Whole electrons as constraints: triplet BP as its bond stretches, (8e, 8o)

The bond length is set to r = 1.74, 3.5, 4.3 and 5.6 Å. At each point H is the Coulomb Hamiltonian of 8 electrons in the 8 active orbitals of a ³A₂ CASSCF/cc-pVDZ solution, with 6 inner orbitals (4 a₁, 1 b₁, 1 b₂) kept full. The orbitals are instead those of ³B₂ at 1.74 Å. This finite model is defined by its integrals in double precision, and its lower bounds say nothing about the continuum.

The active orbitals are rotated to diagonalize their Löwdin population on one side of the bond, A (B), assigned to A if that exceeds ½, and made natural within each side. At 5.6 Å, A has orbitals 1, 2, 3 and 4 of these (C2v labels):
1 (a₁): B 2sσ
2 (a₁): B 2pσ
3 (b₁): B 2pπ
4 (b₂): B 2pπ
5 (a₁): P 3sσ
6 (a₁): P 3pσ
7 (b₁): P 3pπ
8 (b₂): P 3pπ

E(r) is H's lowest triplet eigenvalue, in millihartree (mEh) from −365.368 hartree, and the stretching energy is E(5.6 Å) − E(1.74 Å). Do the density-matrix lower bounds share out fractions of an electron, and what does it buy to forbid that?

Energy bounds are rounded outwards (lower ones down, upper ones up). The gaps and percentages that follow come from the printed numbers.

⟨H⟩ is linear in the one- and two-electron density matrices (the moments), so its minimum under conditions that every state obeys is a lower bound, here certified in interval arithmetic. The minimizing moments are called the optimum. With annihilators a, occupations n = a†a and their total N, ⟨B†B⟩ ≥ 0 for any linear combination B of monomials aa (D), a†a† (Q) or a†a (G). For aaa (T1) or a†aa (T2), the three-electron terms cancel in ⟨B†B + BB†⟩ ≥ 0. With S_z = S = 1, the sum rules are ⟨X(N↑ − 5)⟩ = ⟨X(N↓ − 3)⟩ = ⟨XS₊⟩ = 0 for X = 1 or a†a.

A count K, meaning a sum of occupations with integer coefficients, has integer eigenvalues, so ⟨(K − j)(K − j − 1)⟩ ≥ 0 for every whole j. This cut is linear in the moments. It says that if ⟨K⟩ has the fractional part f, then K's variance is at least f(1 − f), where G only asks for 0.

Full CI gives a numerically exact trial state Ψ, and a stretching energy of 99.045 mEh. Each lower bound below is followed by its gap to the trial energy, as a share of that. N_A counts the active electrons on A, and is listed by its mean and variance (rounded and uncertified). A ! marks a variance that no state could have.
r | E ≤ | N_A in Ψ | E ≥ by DQG | its N_A | E ≥ by DQG+T1+T2 | its N_A
1.74 Å | −0.499 | 3.393, 0.714 | −23.7 (23%) | 3.429, 0.645 | −1.687 (1.2%) | 3.399, 0.706
3.5 Å | 93.830 | 2.979, 0.068 | 83.05 (11%) | 2.963, 0.068 | 93.621 (0.21%) | 2.978, 0.067
4.3 Å | 97.818 | 2.997, 0.010 | 88.37 (9.5%) | 2.989, 0.011 | 97.349 (0.47%) | 2.996, 0.009
5.6 Å | 98.546 | 3.000, 0.000 | 89.55 (9.1%) | 2.997, 0.001 ! | 98.043 (0.51%) | 2.999, 0.000
So at 5.6 Å, DQG shares the charge between the sides as no state or mixture of states could.

At 5.6 Å, Ψ has the leading weights |21002111⟩ 0.946, |01202111⟩ 0.027, |01022111⟩ 0.027 (digits are occupations), and the mean occupations 1.89, 1.00, 0.05, 0.05, 2.00, 1.00, 1.00, 1.00. The DQG optimum has 1.82, 0.92, 0.13, 0.13, 2.00, 1.00, 1.00, 1.00. A search over coefficients 0 and ±1 now adds, at first one at a time, cuts that are violated by over 0.001 (n with no arrow counts both spins). Each line describes the optimum under the cuts above it, only the first few are shown, and a sum marked ≈ was taken before rounding. From DQG, each line's cut is the best of up to six tried, except an opening one for N_A.

From DQG, where E ≥ 89.55:
K = N_A = n₁ + n₂ + n₃ + n₄ has the mean 2.9973 and the variance 0.0012, below 0.9973×0.0027 = 0.0027 (in Ψ, 2.9999 and 0.0003). Imposing ⟨(K − 2)(K − 3)⟩ ≥ 0 gains next to nothing.
K = n₁↓ + n₂↑ + n₃↑ + n₄↑ + n₆↑ + n₇↑ + n₈↑ − n₁↑ − n₂↓ − n₃↓ − n₄↓ has the mean 2.300 and the variance 0.114, below 0.300×0.700 = 0.210 (in Ψ, 2.250 and 0.188). Imposing ⟨(K − 2)(K − 3)⟩ ≥ 0 gives E ≥ 89.91, with 4.0% of the gap closed so far.
K = n₁↓ + n₂ + n₆ − n₁↑ has the mean 1.923 and the variance 0.039, below 0.923×0.077 = 0.071 (in Ψ, 2.000 and 0.000). Imposing ⟨(K − 1)(K − 2)⟩ ≥ 0 gives E ≥ 89.94, with 4.3% of the gap closed so far.
K = n₁↑ + n₃↑ + n₄↓ + n₆ has the mean 2.042 and the variance 0.014, below 0.042×0.958 = 0.040 (in Ψ, 2.000 and 0.000). Imposing ⟨(K − 2)(K − 3)⟩ ≥ 0 gives E ≥ 89.98, with 4.8% of the gap closed so far.

From DQG+T1+T2, where E ≥ 98.043:
K = n₁ + n₂↑ + n₃ + n₄ − n₇ − n₈ has the mean 0.3251 and the variance 0.2184, below 0.3251×0.6749 = 0.2194 (in Ψ, 0.2500 and 0.1875). Imposing ⟨K(K − 1)⟩ ≥ 0 gives E ≥ 98.050, with 1.4% of the gap closed.

At 3.5 Å, the orbitals are 1 [B 2sσ, a₁], 2 [B 2pσ, a₁], 3 [B 2pπ, b₁], 4 [B 2pπ, b₂], 5 [P 3sσ, a₁], 6 [P 3pσ, a₁], 7 [P 3pπ, b₁] and 8 [P 3pπ, b₂], with the first 4 on A. Ψ has the leading weights |21002111⟩ 0.879, |20002211⟩ 0.039, |01202111⟩ 0.025, |01022111⟩ 0.025, and the mean occupations 1.89, 0.98, 0.06, 0.06, 2.00, 1.03, 1.00, 1.00. The DQG optimum has 1.81, 0.88, 0.14, 0.14, 1.99, 1.04, 1.00, 1.00.

From DQG, where E ≥ 83.05:
K = n₁↓ + n₂↑ + n₃↑ + n₄↑ + n₆↑ + n₇↑ + n₈↑ − n₁↑ − n₂↓ − n₃↓ − n₄↓ has the mean 2.351 and the variance 0.176, below 0.351×0.649 = 0.228 (in Ψ, 2.288 and 0.215). Imposing ⟨(K − 2)(K − 3)⟩ ≥ 0 gives E ≥ 83.29, with 2.2% of the gap closed.
K = n₁↓ + n₂ + n₅ + n₆ + n₇ − n₁↑ has the mean 4.901 and the variance 0.052, below 0.901×0.099 = 0.089 (in Ψ, 5.000 and 0.007). Imposing ⟨(K − 4)(K − 5)⟩ ≥ 0 gives E ≥ 83.35, with 2.8% of the gap closed so far.
K = n₁↑ + n₃↓ + n₄↓ − n₇↑ − n₈↑ has the mean −0.815 and the variance 0.127, below 0.185×0.815 = 0.151 (in Ψ, −0.893 and 0.098). Imposing ⟨K(K + 1)⟩ ≥ 0 gains next to nothing.
K = n₁↓ + n₇↓ + n₈↓ − n₁↑ has the mean 0.140 and the variance 0.100, below 0.140×0.860 = 0.120 (in Ψ, 0.103 and 0.098). Imposing ⟨K(K − 1)⟩ ≥ 0 gives E ≥ 83.42, with 3.4% of the gap closed so far.

The lower bounds after up to 107 such cuts each (at most 12 a round), with the share of each gap that the cut for N_A alone closes, and that all of them close (– if the search found none violated by over 0.001 at the start, or there was no gap):
r | DQG and cuts | N_A alone | all cuts | DQG+T1+T2 and cuts | N_A alone | all cuts
1.74 Å | −23.4 (23%) | – | 1.3% | −1.687 (1.2%) | – | –
3.5 Å | 83.59 (10%) | – | 5.0% | 93.621 (0.21%) | – | –
4.3 Å | 89.03 (8.9%) | – | 7.0% | 97.349 (0.47%) | – | –
5.6 Å | 90.24 (8.4%) | 0.1% (E ≥ 89.56) | 7.7% | 98.050 (0.50%) | – | 1.4%

At 5.6 Å, DQG with cuts (50 s, the whole search included) is still looser than DQG+T1+T2 without (16 s). In this orbital space the stretching energy is at least 89.55 − (−0.499) = 90.049 mEh by DQG, and at least 98.050 − (−0.499) = 98.549 by DQG+T1+T2 and cuts.